Choosing operators to bound an observable: 6 electrons in 5 orbitals of the molecule OCN1CO1

The molecule C₂H₅NO₂ (SMILES OCN1CO1, with its heavy atoms numbered from the left). Bond lengths in Å: C4–O5 1.38; C4–H9 1.09. We keep 6 electrons in 5 localized RHF/6-31G orbitals, and freeze the other 34. Filled in the mean field: 1 = σ(C4–O5), 2 = σ(C4–H9), 3 = p(O5). Empty: 4 = σ*(C4–O5), 5 = σ*(C4–H9).

Let a_p and b_p remove an up and a down electron from orbital p, and E_pq = a_p†a_q + b_p†b_q. Then H = Σ h_pq E_pq + ½ Σ (pq|rs) (E_pq E_rs − δ_qr E_ps) is defined by these rounded integrals, with h_pq = h_qp and (pq|rs) = (qp|rs) = (rs|pq). Any others are set to zero. That can drop small repulsion integrals, apart from their mean field, which we add to h. With that and the rounding, this H is only a model of the active space. Energies are in millihartree.
h11 = −3623, h22 = −2764, h33 = −3113, h44 = −2589, h55 = −1849, h12 = −116, h13 = −29, h14 = 242, h15 = −12, h23 = −79, h24 = −132, h25 = −257, h34 = −1, h35 = 55, h45 = −74
(11|11) = 761, (11|22) = 387, (11|33) = 630, (11|44) = 662, (11|55) = 386, (22|22) = 705, (22|33) = 283, (22|44) = 443, (22|55) = 646, (33|33) = 782, (33|44) = 545, (33|55) = 285, (44|44) = 647, (44|55) = 440, (55|55) = 643
(12|12) = 13, (13|13) = 45, (14|14) = 176, (15|15) = 12, (23|23) = 2, (24|24) = 29, (25|25) = 159, (34|34) = 23, (35|35) = 7, (45|45) = 25
(11|12) = 16, (11|14) = −93, (11|15) = −2, (11|23) = 13, (11|24) = 40, (11|25) = 86, (11|35) = −20, (11|45) = 16, (22|12) = 11, (22|13) = 13, (22|14) = 95, (22|15) = 21, (22|23) = −8, (22|24) = 2, (22|25) = 11, (22|34) = 2, (22|35) = 23, (22|45) = 10, (33|12) = 3, (33|13) = 2, (33|14) = −174, (33|15) = −11, (33|23) = 8, (33|24) = 31, (33|25) = 42, (33|35) = −47, (33|45) = 13, (44|12) = 12, (44|14) = −19, (44|15) = −2, (44|23) = 10, (44|24) = 26, (44|25) = 108, (44|35) = −12, (44|45) = 5, (55|12) = 6, (55|13) = 9, (55|14) = 91, (55|15) = 17, (55|23) = −8, (55|24) = −2, (55|25) = −11, (55|35) = 24, (55|45) = 5
(12|13) = 7, (12|14) = 11, (12|15) = 10, (12|23) = 2, (12|24) = 18, (12|25) = 9, (12|45) = 14, (13|15) = 4, (13|24) = 6, (13|25) = −2, (13|34) = −26, (13|35) = −2, (13|45) = 9, (14|15) = 10, (14|24) = −5, (14|25) = 37, (14|35) = 24, (14|45) = −6, (15|24) = 13, (15|25) = −4, (15|34) = 2, (15|35) = 2, (15|45) = 15, (23|24) = 3, (23|25) = 11, (24|25) = 6, (24|35) = −2, (24|45) = 22, (25|35) = −7, (25|45) = −8

E₀ is the lowest energy of this finite-basis H for 6 electrons with total spin 0. ⟨H⟩ is linear in the moments γ_pq = ⟨E_pq⟩ and Γ(pq|rs) = ⟨E_pq E_rs⟩ − δ_qr γ_ps, the spin-free one- and two-electron reduced density matrices (RDMs). As H is real, we can take the state to be real, with γ_pq = γ_qp and Γ(pq|rs) = Γ(rs|pq) = Γ(qp|sr). Minimizing ⟨H⟩ over all values of the moments that meet a chosen set of necessary conditions is a semidefinite program, and gives a lower bound (the variational 2-RDM method, or bootstrap).

Our operators are the excitations E_pq, the triplet excitations M_pq = √6 b_p†a_q, the singlet pairs S_pq = b_q a_p + b_p a_q, the triplet pairs T_pq = √6 a_q a_p, the hole pairs S† and T†, and c_p = √2 a_p and c†. The square roots only clear fractions. Averaging a state over all directions of its spin leaves γ and Γ unchanged, so we always do so, for trial states too. Then γ and Γ determine the averages of our operators' products. Normal ordering gives
⟨E_pq†E_rs⟩ = δ_pr γ_qs + Γ(qp|rs)
⟨M_pq†M_rs⟩ = 3δ_pr γ_qs − Γ(qp|rs) − 2Γ(qs|rp)
⟨S_pq†S_rs⟩ = Γ(pr|qs) + Γ(ps|qr)
⟨T_pq†T_rs⟩ = Γ(pr|qs) − Γ(ps|qr)
For holes, add 2δ_pq w_rs + 2δ_rs w_pq − δ_ps w_rq − δ_rq w_ps to each Γ(pq|rs), where w = δ − γ.

The N-representability conditions that we impose are:
- Sum rules, two for the number of electrons and one for the total spin: Σ γ_pp = 6, Σ_r Γ(pq|rr) = 5γ_pq and Σ_r Γ(pr|rq) = −γ_pq.
- Box bounds: 0 ≤ γ_pp ≤ 2, 0 ≤ Γ(pp|qq) ≤ 4, and any other γ is within ±1 and Γ within ±2.
- ⟨A†A⟩ ≥ 0 for each single operator A above.
- The square O†O has ⟨O†O⟩ ≥ 0 for every real combination O of the operators in a chosen basis, so that their moment matrix ⟨A†B⟩ is positive semidefinite. It has a block for each type of operator, and the constant 1 counts as type E. Complete blocks give the P (S, T), Q (S†, T†) and G (E, M) conditions.

This H is small enough to diagonalize, so we do that first. To make a trial state, we take the main kets of the exact lowest state, and optimize and round their amplitudes. This trial state, which we don't normalize, gives an upper bound. In its kets, pq creates the singlet pair a_p†b_q† + a_q†b_p†, and pp creates a_p†b_p†.
ψ = 200|11 22 33⟩ − 19|22 33 44⟩ − 18|11 33 55⟩ − 3|11 22 44⟩ − 3|11 33 44⟩ − 3|14 25 33⟩ − 2|11 23 55⟩ + 2|14 22 33⟩ − 2|14 22 35⟩ − 2|15 24 33⟩ + 2|33 44 55⟩ − |12 33 44⟩
Its energy is U ≈ −11706.251, and its correlation energy, counted from its first ket, is 34. The orbitals hold 1.98, 1.98, 2.00, 0.02 and 0.02 electrons. By the gap we mean U minus the lower bound, and by a gain or loss a rise or fall of the lower bound. We also solve with complete blocks beforehand, and use that bound and E₀ to judge our progress and decide when to stop.

We want to bound X = γ14 in the lowest state with this number and spin. It is the density matrix's element between orbitals 1 and 4, and is 0.018 in ψ. That lowest state has ⟨H⟩ ≤ U, so we add that to the conditions, and find the least and the greatest X that they allow. We start from 47 operators, add 14 by a greedy search for the energy's bound, and drop 17 that add little to it. That gives this basis:
Block E: all but E12, E21, E23, E33, E42, E43 and E54
Block M: M11, M12, M14, M21, M22, M25, M32, M41, M44, M52, M55
Block S: S11, S14, S22, S25, S44, S55
Block S†: S11†, S14†, S22†, S23†, S25†, S33†, S44†, S55†

We first find the interval that complete blocks allow, so that we can stop if ours gets nearly as narrow. At each step we look for single operators or groups of up to three that would rule out the solution at either end, and shortlist them by cheap estimates that use ψ. We try each candidate by solving for both ends again, and keep the one that narrows the interval most per operator. Those that we show or work through are picked afterwards: the winner, the best for each end and for the energy, and a sample that favours the better ones. We give each with the lowest eigenvalue that its block would have at each end's solution, and with what it would gain for the energy's own lower bound. The ends are rounded outwards, and their rises and falls follow from the rounded ends. Choices are made before rounding, and ties or very near ties are broken arbitrarily. Gains, losses and computed bounds follow from the rounded gaps, so a very small gain or loss shows as zero. Moments, matrix entries, weights and other diagnostics are each rounded from unrounded values, so they can disagree in the last digits, or show as zero when small. Numbers are computed in floating point unless they are called proved. Proved bounds are also rounded outwards, and the proof rounds U up. By the minimizer we mean the optimal moments, taken near their analytic centre if they aren't unique.

Step 1. Now −0.115 ≤ X ≤ 0.143, and the gap is 10.69. We try 21 candidates, and show 6.
The solution with the greatest X has Γ(25|45) = 0.12 (0.00 in ψ; coefficient −16 in ⟨H⟩, counting every term with this moment), γ44 = 0.04, γ55 = 0.03, Γ(25|52) = 0.00 and Γ(45|54) = −0.01. For O = E25 − E54,
⟨O†O⟩ = [γ55 + Γ(25|52)] + [γ44 + Γ(45|54)] − 2Γ(25|45) = 0.030 + 0.030 − 0.240 = −0.180, against 0.037 in ψ.
add | eigenvalue at the least X | at the greatest | rise of the least X | fall of the greatest | gain for the energy
E12 | −0.056 | −0.052 | 0.011 | 0.015 | 2.30
E21 | −0.062 | −0.040 | 0.006 | 0.006 | 0.92
E54 | −0.13 | −0.12 | 0.020 | 0.021 | 3.15
M42 | −0.039 | −0.041 | 0.006 | 0.006 | 0.99
S15 | −0.036 | −0.034 | 0.004 | 0.005 | 0.75
S13†, S24† | −0.065 | −0.038 | 0.005 | 0.004 | 0.76
We keep E54, which moves an electron from σ*(C4–O5) to σ*(C4–H9).

Step 2. Now −0.095 ≤ X ≤ 0.122, and the gap is 7.54. We try 24 candidates, and show 9.
The solution with the least X has Γ(12|34) = −0.025 (0.000 in ψ; coefficient 0 in ⟨H⟩), γ11 = 1.974, γ44 = 0.029, Γ(12|21) = −1.963 and Γ(34|43) = −0.026. For O = E34 + 0.8 E21,
⟨O†O⟩ = [γ44 + Γ(34|43)] + 0.64[γ11 + Γ(12|21)] + 1.6Γ(12|34) = 0.003 + 0.007 − 0.040 = −0.030, against 0.012 in ψ.
add | at the least | at the greatest | rise | fall | energy
E12 | −0.037 | −0.033 | 0.012 | 0.011 | 1.58
E21 | −0.033 | −0.024 | 0.012 | 0.012 | 1.54
M42 | −0.040 | −0.040 | 0.008 | 0.007 | 0.96
M45 | −0.015 | −0.026 | 0.001 | 0.002 | 0.26
M53 | −0.0079 | −0.0048 | 0.002 | 0.002 | 0.25
M54 | −0.026 | −0.029 | 0.002 | 0.003 | 0.37
S12† | −0.034 | −0.031 | 0.004 | 0.002 | 0.35
S45† | −0.023 | −0.027 | 0.004 | 0.006 | 0.73
T14†, T15†, T34† | −0.022 | −0.022 | 0.000 | 0.001 | 0.12
We keep E21, which moves an electron from σ(C4–O5) to σ(C4–H9).

Step 3. Now −0.083 ≤ X ≤ 0.110, and the gap is 6.00. We try 20 candidates, and show 7.
The solution with the least X has Γ(12|23) = −0.041 (0.00 in ψ; coefficient 4 in ⟨H⟩), γ22 = 1.979, Γ(12|21) = −1.96 and Γ(23|32) = −1.978. For O = E32 + 0.8 E12,
⟨O†O⟩ = [γ22 + Γ(23|32)] + 0.64[γ22 + Γ(12|21)] + 1.6Γ(12|23) = 0.001 + 0.012 − 0.066 = −0.053, against 0.014 in ψ.
add | at the least | at the greatest | rise | fall | energy
E12 | −0.039 | −0.037 | 0.010 | 0.011 | 1.29
M24 | −0.018 | −0.023 | 0.001 | 0.001 | 0.05
M31 | −0.083 | −0.089 | 0.002 | 0.002 | 0.22
S12 | −0.011 | −0.0095 | 0.003 | 0.002 | 0.27
S45 | −0.026 | −0.023 | 0.003 | 0.002 | 0.25
T12†, T23† | −0.029 | −0.027 | 0.002 | 0.001 | 0.13
T15†, T25† | −0.0039 | −0.0035 | 0.001 | 0.001 | 0.16
We keep E12, which moves an electron from σ(C4–H9) to σ(C4–O5).

Step 4. Now −0.073 ≤ X ≤ 0.099, and the gap is 4.71. We try 22 candidates, and show 9.
The solution with the greatest X has Γ(24|25) = −0.087 (0.00 in ψ; coefficient 12 in ⟨H⟩), γ22 = 1.98, γ55 = 0.0195, Γ(24|42) = −0.02, Γ(24|52) = 0.01, Γ(25|25) = −0.1841 and Γ(25|52) = 0.0001. For O = E25 + 0.1 E52 + 0.04 E42,
⟨O†O⟩ = [γ55 + Γ(25|52)] + 0.01[γ22 + Γ(25|52)] + 0.0016[γ22 + Γ(24|42)] + 0.2Γ(25|25) + 0.08Γ(24|25) + 0.008Γ(24|52) = 0.01960 + 0.01980 + 0.00314 − 0.03682 − 0.00696 + 0.00008 = −0.00116, against 0.0043 in ψ.
add | at the least | at the greatest | rise | fall | energy
E42 | −0.0076 | −0.010 | 0.007 | 0.007 | 0.72
M24, M35, M42 | −0.070 | −0.078 | 0.011 | 0.010 | 1.14
M42 | −0.020 | −0.021 | 0.005 | 0.005 | 0.47
M45 | −0.020 | −0.026 | 0.002 | 0.003 | 0.34
M53 | −0.0082 | −0.0056 | 0.002 | 0.002 | 0.18
M54 | −0.016 | −0.017 | 0.002 | 0.003 | 0.31
S45 | −0.039 | −0.045 | 0.004 | 0.007 | 0.65
S12† | −0.014 | −0.015 | 0.001 | 0.002 | 0.17
T14†, T25†, T35† | −0.0039 | −0.0027 | 0.000 | 0.001 | 0.04
We keep E42, which moves an electron from σ(C4–H9) to σ*(C4–O5).

Step 5. Now −0.066 ≤ X ≤ 0.092, and the gap is 3.99. We try 21 candidates, and show 8.
The solution with the least X has Γ(15|34) = −0.06 (0.02 in ψ; coefficient 4 in ⟨H⟩) and Γ(14|35) = −0.08 (−0.04 in ψ; coefficient 48 in ⟨H⟩). For A = S13† and B = S45†,
⟨A†A⟩ = 2 − γ11 − γ33 + Γ(11|33) + Γ(13|31) = 0
⟨A†B⟩ = Γ(14|35) + Γ(15|34) = −0.144, ⟨B†B⟩ = 2 − γ44 − γ55 + Γ(44|55) + Γ(45|54) = 1.96
So O = A + 0.1B has ⟨O†O⟩ = −0.0092, against 0.016 in ψ.
add | at the least | at the greatest | rise | fall | energy
M35 | −0.030 | −0.025 | 0.005 | 0.003 | 0.38
M45, M54 | −0.041 | −0.040 | 0.002 | 0.002 | 0.20
M54 | −0.017 | −0.013 | 0.002 | 0.001 | 0.12
S33 | −0.0018 | −0.0015 | 0.001 | 0.001 | 0.04
S45 | −0.030 | −0.030 | 0.004 | 0.004 | 0.35
S13† | −0.0091 | −0.0088 | 0.001 | 0.001 | 0.09
S13†, S45† | −0.015 | −0.011 | 0.007 | 0.005 | 0.54
T12†, T14†, T23† | −0.0046 | −0.0056 | 0.001 | 0.001 | 0.06
We keep M35, which moves an electron from σ*(C4–H9) to p(O5) and flips its spin.

Step 6. Now −0.0609 ≤ X ≤ 0.0884, and the gap is 3.61. We try 20 candidates, and show 8.
The solution with the least X has Γ(22|45) = 0.009 (0.000 in ψ; coefficient 20 in ⟨H⟩) and Γ(24|25) = −0.022 (0.000 in ψ; coefficient 12 in ⟨H⟩). For A = M25, B = M24 and C = M52,
⟨A†A⟩ = 3γ55 − 2Γ(22|55) − Γ(25|52) = 0.054
⟨A†B⟩ = 3γ45 − 2Γ(22|45) − Γ(24|52) = −0.025, ⟨B†B⟩ = 3γ44 − 2Γ(22|44) − Γ(24|42) = 0.008
⟨A†C⟩ = −3Γ(25|25) = 0.55, ⟨B†C⟩ = −3Γ(24|25) = 0.07, ⟨C†C⟩ = 3γ22 − 2Γ(22|55) − Γ(25|52) = 5.94
So O = A + 0.9B − 0.1C has ⟨O†O⟩ = −0.048, against 0.0040 in ψ.
add | at the least | at the greatest | rise | fall | energy
M23 | −0.0026 | −0.0022 | 0.0016 | 0.0013 | 0.13
M24 | −0.029 | −0.030 | 0.0021 | 0.0022 | 0.20
M31 | −0.011 | −0.012 | 0.0009 | 0.0013 | 0.11
M51 | −0.0028 | −0.0024 | 0.0017 | 0.0013 | 0.15
S24 | −0.0053 | −0.0053 | 0.0009 | 0.0007 | 0.07
S45 | −0.028 | −0.028 | 0.0032 | 0.0032 | 0.30
S12† | −0.0073 | −0.0063 | 0.0007 | 0.0007 | 0.07
T14†, T24† | −0.00093 | −0.00086 | 0.0008 | 0.0007 | 0.07
We keep S45, which takes a singlet pair from σ*(C4–O5) and σ*(C4–H9).

Step 7. Now −0.0577 ≤ X ≤ 0.0852, and the gap is 3.31. We try 22 candidates, and show 5.
The solution with the least X has Γ(23|23) = 0.0029 (0.0004 in ψ; coefficient 2 in ⟨H⟩) and γ23 = 0.0023 (0.0014 in ψ; coefficient −158 in ⟨H⟩). For A = M22, B = M32 and C = M23,
⟨A†A⟩ = 3γ22 − 3Γ(22|22) = 0.0012
⟨A†B⟩ = −3Γ(22|23) = 0.0021, ⟨B†B⟩ = 3γ22 − 2Γ(22|33) − Γ(23|32) = 0.005
⟨A†C⟩ = 3γ23 − 3Γ(22|23) = 0.0091, ⟨B†C⟩ = −3Γ(23|23) = −0.009, ⟨C†C⟩ = 3γ33 − 2Γ(22|33) − Γ(23|32) = 0.052
So O = A − 0.6B − 0.3C has ⟨O†O⟩ = −0.0035, against 0.0033 in ψ.
add | at the least | at the greatest | rise | fall | energy
E43 | −0.0022 | −0.0027 | 0.0010 | 0.0017 | 0.12
M15 | −0.0045 | −0.0082 | 0.0002 | 0.0006 | 0.04
M23 | −0.0036 | −0.0032 | 0.0022 | 0.0016 | 0.17
S13† | −0.010 | −0.011 | 0.0005 | 0.0007 | 0.06
T14†, T24†, T25† | −0.0040 | −0.0053 | 0.0024 | 0.0031 | 0.25
We keep M23, which moves an electron from p(O5) to σ(C4–H9) and flips its spin.

Step 8. Now −0.0555 ≤ X ≤ 0.0836, and the gap is 3.14. We try 22 candidates, and show 6.
The solution with the greatest X has Γ(34|43) = −0.025 (−0.020 in ψ; coefficient 23 in ⟨H⟩) and Γ(34|34) = −0.058 (−0.029 in ψ; coefficient 23 in ⟨H⟩). For A = E34, B = E43 and C = E51,
⟨A†A⟩ = γ44 + Γ(34|43) = 0.00219
⟨A†B⟩ = Γ(34|34) = −0.0577, ⟨B†B⟩ = γ33 + Γ(34|43) = 1.97
⟨A†C⟩ = Γ(15|34) = 0.0381, ⟨B†C⟩ = Γ(15|43) = 0.00, ⟨C†C⟩ = γ11 + Γ(15|51) = 1.96
So O = A + 0.03B − 0.02C has ⟨O†O⟩ = −0.00024, against 0.00065 in ψ.
add | at the least | at the greatest | rise | fall | energy
E43 | −0.0017 | −0.0022 | 0.0011 | 0.0018 | 0.13
M15 | −0.0065 | −0.0093 | 0.0005 | 0.0007 | 0.06
M34 | −0.0064 | −0.0074 | 0.0001 | 0.0001 | 0.02
S45† | −0.0015 | −0.0011 | 0.0007 | 0.0002 | 0.04
T14, T25, T35 | 0.0003 | −0.0022 | 0.0000 | 0.0004 | 0.01
T13†, T45† | −0.0021 | −0.0018 | 0.0024 | 0.0014 | 0.18
We keep E43, which moves an electron from p(O5) to σ*(C4–O5).

Step 9. Now −0.0544 ≤ X ≤ 0.0818, and the gap is 3.01. We try 22 candidates, and show 6.
The solution with the greatest X has γ44 = 0.027 (0.020 in ψ). For A = T14† and B = T25†,
⟨A†A⟩ = 6 − 3γ11 − 3γ44 + Γ(11|44) − Γ(14|41) = 0
⟨A†B⟩ = Γ(12|45) − Γ(15|42) = −0.0052, ⟨B†B⟩ = 6 − 3γ22 − 3γ55 + Γ(22|55) − Γ(25|52) = 0.002
So O = A + 0.9B has ⟨O†O⟩ = −0.0077, against 0.00067 in ψ.
add | at the least | at the greatest | rise | fall | energy
M51 | −0.0017 | −0.0017 | 0.0009 | 0.0009 | 0.08
S33 | −0.0012 | −0.0012 | 0.0005 | 0.0004 | 0.04
S35 | −0.00036 | −0.00046 | 0.0002 | 0.0002 | 0.02
S12† | −0.0090 | −0.0079 | 0.0006 | 0.0007 | 0.06
S24† | −0.012 | −0.0082 | 0.0011 | 0.0008 | 0.08
T14†, T25† | −0.0035 | −0.0045 | 0.0017 | 0.0023 | 0.18
We keep T14† and T25†.

Step 10. Now −0.0527 ≤ X ≤ 0.0795, and the gap is 2.831. We try 18 candidates, and show 8.
The solution with the greatest X has Γ(12|44) = −0.004 (0.002 in ψ; coefficient 24 in ⟨H⟩) and Γ(11|44) = 0.010 (0.003 in ψ). For A = M14, B = M24 and C = M41,
⟨A†A⟩ = 3γ44 − 2Γ(11|44) − Γ(14|41) = 0.056
⟨A†B⟩ = −2Γ(12|44) − Γ(14|42) = 0.011, ⟨B†B⟩ = 3γ44 − 2Γ(22|44) − Γ(24|42) = 0.013
⟨A†C⟩ = −3Γ(14|14) = 0.565, ⟨B†C⟩ = −3Γ(14|24) = −0.04, ⟨C†C⟩ = 3γ11 − 2Γ(11|44) − Γ(14|41) = 5.90
So O = A − 0.7B − 0.1C has ⟨O†O⟩ = −0.013, against 0.0030 in ψ.
add | at the least | at the greatest | rise | fall | energy
M24 | −0.013 | −0.011 | 0.0010 | 0.0009 | 0.081
M51 | −0.0019 | −0.0018 | 0.0011 | 0.0008 | 0.084
S13 | −0.0012 | −0.0010 | 0.0005 | 0.0002 | 0.032
S12† | −0.010 | −0.0079 | 0.0009 | 0.0007 | 0.071
S24† | −0.011 | −0.0092 | 0.0011 | 0.0007 | 0.073
S45† | −0.0016 | −0.0011 | 0.0008 | 0.0002 | 0.041
T13† | −0.0034 | −0.0026 | 0.0001 | 0.0000 | 0.008
T13†, T23†, T45† | −0.0045 | −0.0043 | 0.0023 | 0.0016 | 0.165
We keep M24, which moves an electron from σ*(C4–O5) to σ(C4–H9) and flips its spin.

Step 11. Now −0.0517 ≤ X ≤ 0.0786, and the gap is 2.750. We try 19 candidates, and show 6.
The solution with the greatest X has γ44 = 0.027 (0.020 in ψ). For A = T14† and B = T15†,
⟨A†A⟩ = 6 − 3γ11 − 3γ44 + Γ(11|44) − Γ(14|41) = 0.0001
⟨A†B⟩ = −3γ45 + Γ(11|45) − Γ(14|51) = −0.0082, ⟨B†B⟩ = 6 − 3γ11 − 3γ55 + Γ(11|55) − Γ(15|51) = 0.07
So O = A + 0.1B has ⟨O†O⟩ = −0.00084, against 0.0012 in ψ.
add | at the least | at the greatest | rise | fall | energy
M15 | −0.0046 | −0.0040 | 0.0003 | 0.0003 | 0.026
M51 | −0.0023 | −0.0017 | 0.0009 | 0.0008 | 0.071
S24† | −0.0044 | −0.0056 | 0.0003 | 0.0002 | 0.020
S45† | −0.0016 | −0.0011 | 0.0009 | 0.0004 | 0.051
T15† | −0.0011 | −0.0012 | 0.0009 | 0.0008 | 0.069
T34†, T35† | −0.0051 | −0.0047 | 0.0013 | 0.0008 | 0.084
We keep M51, which moves an electron from σ(C4–O5) to σ*(C4–H9) and flips its spin.

Step 12. Now −0.0508 ≤ X ≤ 0.0778, and the gap is 2.679. We try 20 candidates, and show 6.
The solution with the greatest X has Γ(25|25) = −0.183 (−0.178 in ψ; coefficient 159 in ⟨H⟩) and Γ(25|35) = 0.026 (0.020 in ψ; coefficient −14 in ⟨H⟩). For A = S55, B = S22 and C = S23,
⟨A†A⟩ = 2Γ(55|55) = 0.03447
⟨A†B⟩ = 2Γ(25|25) = −0.3665, ⟨B†B⟩ = 2Γ(22|22) = 3.96
⟨A†C⟩ = 2Γ(25|35) = 0.052, ⟨B†C⟩ = 2Γ(22|23) = 0.00, ⟨C†C⟩ = Γ(22|33) + Γ(23|32) = 1.98
So O = A + 0.09B − 0.03C has ⟨O†O⟩ = −0.00076, against 0.00025 in ψ.
add | at the least | at the greatest | rise | fall | energy
M45 | −0.0013 | −0.00056 | 0.0007 | 0.0003 | 0.042
S12, S23, S33 | −0.0032 | −0.0025 | 0.0016 | 0.0014 | 0.130
S23 | −0.0016 | −0.0015 | 0.0008 | 0.0006 | 0.061
S35† | −0.0013 | −0.0014 | 0.0004 | 0.0003 | 0.029
T15† | −0.00080 | −0.00093 | 0.0007 | 0.0005 | 0.051
T35† | −0.0026 | −0.0019 | 0.0009 | 0.0005 | 0.054
We keep S23, which takes a singlet pair from σ(C4–H9) and p(O5).

Step 13. Now −0.0500 ≤ X ≤ 0.0772, and the gap is 2.618. We try 15 candidates, and show 7.
The solution with the least X has this moment matrix. For A = S11†, B = S44† and C = S45†,
⟨A†A⟩ = 4 − 4γ11 + 2Γ(11|11) = 0.03320
⟨A†B⟩ = 2Γ(14|14) = −0.3608, ⟨B†B⟩ = 4 − 4γ44 + 2Γ(44|44) = 3.949
⟨A†C⟩ = 2Γ(14|15) = −0.0322, ⟨B†C⟩ = −2γ45 + 2Γ(44|45) = −0.002, ⟨C†C⟩ = 2 − γ44 − γ55 + Γ(44|55) + Γ(45|54) = 1.96
So O = A + 0.09B + 0.02C has ⟨O†O⟩ = −0.00027, against 0.00090 in ψ.
add | at the least | at the greatest | rise | fall | energy
M15 | −0.0050 | −0.0036 | 0.0002 | 0.0002 | 0.018
S12 | −0.0022 | −0.0018 | 0.0004 | 0.0003 | 0.030
S13 | −0.0011 | −0.00086 | 0.0003 | 0.0003 | 0.024
S13† | −0.0084 | −0.0071 | 0.0006 | 0.0004 | 0.041
S45† | −0.0010 | −0.00062 | 0.0006 | 0.0002 | 0.030
T13† | −0.0029 | −0.0023 | 0.0001 | 0.0001 | 0.012
T35† | −0.0029 | −0.0021 | 0.0012 | 0.0007 | 0.071
We keep T35†, which puts a triplet pair into p(O5) and σ*(C4–H9).

Step 14. Now −0.0488 ≤ X ≤ 0.0765, and the gap is 2.547. We try 17 candidates, and show 10.
The solution with the least X has Γ(13|33) = −0.0018 (0.0000 in ψ; coefficient 4 in ⟨H⟩). For A = S13†, B = S33† and C = S11†,
⟨A†A⟩ = 2 − γ11 − γ33 + Γ(11|33) + Γ(13|31) = 0
⟨A†B⟩ = −2γ13 + 2Γ(13|33) = −0.0035, ⟨B†B⟩ = 4 − 4γ33 + 2Γ(33|33) = 0.002
⟨A†C⟩ = −2γ13 + 2Γ(11|13) = 0.003, ⟨B†C⟩ = 2Γ(13|13) = 0.009, ⟨C†C⟩ = 4 − 4γ11 + 2Γ(11|11) = 0.03
So O = A + 0.9B − 0.3C has ⟨O†O⟩ = −0.0086, against 0.0011 in ψ.
add | at the least | at the greatest | rise | fall | energy
M45 | −0.0014 | −0.00071 | 0.0007 | 0.0004 | 0.047
M53 | −0.0010 | −0.00081 | 0.0002 | 0.0005 | 0.032
S12 | −0.0018 | −0.0019 | 0.0003 | 0.0003 | 0.027
S12, S33, S34 | −0.0028 | −0.0020 | 0.0010 | 0.0009 | 0.073
S33, S34 | −0.0020 | −0.0015 | 0.0006 | 0.0005 | 0.044
S13† | −0.0080 | −0.0065 | 0.0008 | 0.0006 | 0.054
S45† | −0.0011 | −0.00078 | 0.0006 | 0.0003 | 0.036
T13† | −0.0037 | −0.0026 | 0.0002 | 0.0002 | 0.016
T15† | −0.00090 | −0.00092 | 0.0007 | 0.0006 | 0.053
T34† | −0.0039 | −0.0033 | 0.0004 | 0.0003 | 0.029
We keep S13†, which puts a singlet pair into σ(C4–O5) and p(O5).

Step 15. Now −0.0480 ≤ X ≤ 0.0759, and the gap is 2.493. We try 17 candidates, and show 9.
The solution with the greatest X has Γ(33|35) = 0.008 (0.000 in ψ; coefficient −94 in ⟨H⟩). For A = S33†, B = S35† and C = S14†,
⟨A†A⟩ = 4 − 4γ33 + 2Γ(33|33) = 0.0029
⟨A†B⟩ = −2γ35 + 2Γ(33|35) = 0.00072, ⟨B†B⟩ = 2 − γ33 − γ55 + Γ(33|55) + Γ(35|53) = 0.0013
⟨A†C⟩ = 2Γ(13|43) = 0.0049, ⟨B†C⟩ = Γ(13|45) + Γ(15|43) = −0.0014, ⟨C†C⟩ = 2 − γ11 − γ44 + Γ(11|44) + Γ(14|41) = 0.0098
So O = A − 0.8B − 0.6C has ⟨O†O⟩ = −0.0011, against 0.0011 in ψ.
add | at the least | at the greatest | rise | fall | energy
M34 | −0.021 | −0.0081 | 0.0005 | 0.0002 | 0.033
M45 | −0.00085 | −0.00046 | 0.0004 | 0.0002 | 0.029
M53 | −0.00084 | −0.00079 | 0.0003 | 0.0005 | 0.035
S12 | −0.0019 | −0.0020 | 0.0003 | 0.0002 | 0.023
S15† | −0.00065 | −0.00032 | 0.0003 | 0.0001 | 0.015
S24† | −0.018 | −0.0067 | 0.0003 | 0.0001 | 0.017
S35† | −0.00075 | −0.00082 | 0.0002 | 0.0002 | 0.020
S45† | −0.0018 | −0.0013 | 0.0012 | 0.0005 | 0.066
T13† | −0.0019 | −0.0021 | 0.0002 | 0.0001 | 0.015
We keep S45†, which puts a singlet pair into σ*(C4–O5) and σ*(C4–H9).

Step 16. Now −0.0468 ≤ X ≤ 0.0754, and the gap is 2.427. We try 18 candidates, and show 9.
The solution with the least X has Γ(23|43) = 0.017 (0.000 in ψ; coefficient 0 in ⟨H⟩), γ33 = 1.998, γ44 = 0.022, Γ(23|32) = −1.980 and Γ(34|43) = −0.020. For O = E34 − 0.6 E23,
⟨O†O⟩ = [γ44 + Γ(34|43)] + 0.36[γ33 + Γ(23|32)] − 1.2Γ(23|43) = 0.0020 + 0.0065 − 0.0204 = −0.0119, against 0.0070 in ψ.
add | at the least | at the greatest | rise | fall | energy
E23 | −0.010 | −0.0028 | 0.0005 | 0.0005 | 0.044
M53 | −0.00078 | −0.00077 | 0.0003 | 0.0006 | 0.035
S12 | −0.0015 | −0.0016 | 0.0002 | 0.0002 | 0.017
S12† | −0.0061 | −0.0045 | 0.0004 | 0.0004 | 0.031
S15† | −0.00070 | −0.00034 | 0.0002 | 0.0002 | 0.016
S24† | −0.027 | −0.0090 | 0.0003 | 0.0001 | 0.018
T12†, T13†, T45† | −0.0027 | −0.0024 | 0.0019 | 0.0014 | 0.131
T13† | −0.0016 | −0.0014 | 0.0001 | 0.0001 | 0.012
T34† | −0.0016 | −0.0017 | 0.0002 | 0.0002 | 0.017
We keep E23, which moves an electron from p(O5) to σ(C4–H9).

Step 17. Now −0.0463 ≤ X ≤ 0.0749, and the gap is 2.383. We try 21 candidates, and show 7.
The solution with the greatest X has Γ(33|44) = 0.048 (0.039 in ψ). For A = M34, B = M24, C = M43 and D = M51,
⟨A†A⟩ = 3γ44 − 2Γ(33|44) − Γ(34|43) = 0.0046
⟨A†B⟩ = −2Γ(23|44) − Γ(24|43) = −0.0026, ⟨B†B⟩ = 3γ44 − 2Γ(22|44) − Γ(24|42) = 0.0106
⟨A†C⟩ = −3Γ(34|34) = 0.150, ⟨B†C⟩ = −3Γ(24|34) = −0.030, ⟨C†C⟩ = 3γ33 − 2Γ(33|44) − Γ(34|43) = 5.92
⟨A†D⟩ = −2Γ(14|35) − Γ(15|34) = 0.088, ⟨B†D⟩ = −2Γ(14|25) − Γ(15|24) = 0.120, ⟨C†D⟩ = −2Γ(13|45) − Γ(15|43) = 0.00, ⟨D†D⟩ = 3γ11 − 2Γ(11|55) − Γ(15|51) = 5.88
So O = A + 0.4B − 0.02C − 0.02D has ⟨O†O⟩ = −0.0020, against 0.00058 in ψ.
add | at the least | at the greatest | rise | fall | energy
M34, M43 | −0.0050 | −0.0038 | 0.0006 | 0.0005 | 0.039
S12 | −0.0011 | −0.0010 | 0.0002 | 0.0002 | 0.012
S12, S33 | −0.0019 | −0.0014 | 0.0008 | 0.0006 | 0.050
S33 | −0.0010 | −0.0011 | 0.0005 | 0.0005 | 0.037
S35 | −0.00019 | −0.00023 | 0.0001 | 0.0001 | 0.003
T12†, T13†, T45† | −0.0022 | −0.0019 | 0.0018 | 0.0013 | 0.118
T13†, T45† | −0.0016 | −0.0014 | 0.0015 | 0.0011 | 0.101
We keep T13† and T45†.

Step 18. Now −0.0448 ≤ X ≤ 0.0738, and the gap is 2.282. We try 21 candidates, and show 9.
The solution with the least X has γ23 = 0.0018 (0.0014 in ψ; coefficient −158 in ⟨H⟩). For A = T13†, B = T12† and C = T45†,
⟨A†A⟩ = 6 − 3γ11 − 3γ33 + Γ(11|33) − Γ(13|31) = 0.0012
⟨A†B⟩ = −3γ23 + Γ(11|23) − Γ(12|31) = −0.0023, ⟨B†B⟩ = 6 − 3γ11 − 3γ22 + Γ(11|22) − Γ(12|21) = 0.0049
⟨A†C⟩ = Γ(14|35) − Γ(15|34) = −0.084, ⟨B†C⟩ = Γ(14|25) − Γ(15|24) = −0.026, ⟨C†C⟩ = 6 − 3γ44 − 3γ55 + Γ(44|55) − Γ(45|54) = 5.89
So O = A + 0.4B + 0.02C has ⟨O†O⟩ = −0.0013, against 0.00047 in ψ.
add | at the least | at the greatest | rise | fall | energy
M15 | −0.0017 | −0.00089 | 0.0001 | 0.0002 | 0.008
M42 | −0.00090 | −0.00054 | 0.0004 | 0.0003 | 0.023
M53 | −0.00052 | −0.00065 | 0.0002 | 0.0005 | 0.025
S12 | −0.0011 | −0.00092 | 0.0002 | 0.0002 | 0.012
S12, S33 | −0.0020 | −0.0013 | 0.0008 | 0.0006 | 0.048
S33 | −0.0010 | −0.0011 | 0.0005 | 0.0005 | 0.035
S34† | −0.0014 | −0.0012 | 0.0002 | 0.0002 | 0.013
T12† | −0.0013 | −0.0011 | 0.0003 | 0.0002 | 0.017
T15† | −0.00057 | −0.00033 | 0.0005 | 0.0003 | 0.028
We keep S33, which takes a singlet pair from p(O5).

We have added 20 operators. We stop here to keep the program small. A greedy search for the energy's bound, in which we allow larger groups, would have added E12, E21, E42, E43, E54, M23, M35, M51, S45, S12†, S13†, T12†, T13†, T14†, T15†, T24†, T25†, T34†, T35† and T45† instead.
basis | least X | greatest X | energy's gap
chosen for X | −0.045 | 0.074 | 2.247
chosen for the energy | −0.043 | 0.071 | 2.078
complete | −0.038 | 0.067 | 1.750

For a proof, we bound H + fX from below with our basis, where 1/|f| is about the multiplier of the energy condition at each end. The certificates, rounded to rational numbers and verified in exact arithmetic, prove that in every state with this number and spin:
⟨H⟩ + 76X ≥ −11709.62, so ⟨H⟩ ≤ −11706.25 gives X ≥ −0.045.
⟨H⟩ − 77X ≥ −11711.90, so ⟨H⟩ ≤ −11706.25 gives X ≤ 0.074.
So we have proved −0.045 ≤ X ≤ 0.074 in the lowest state of this H with this number and spin. The exact state from our earlier diagonalization has X ≈ 0.014.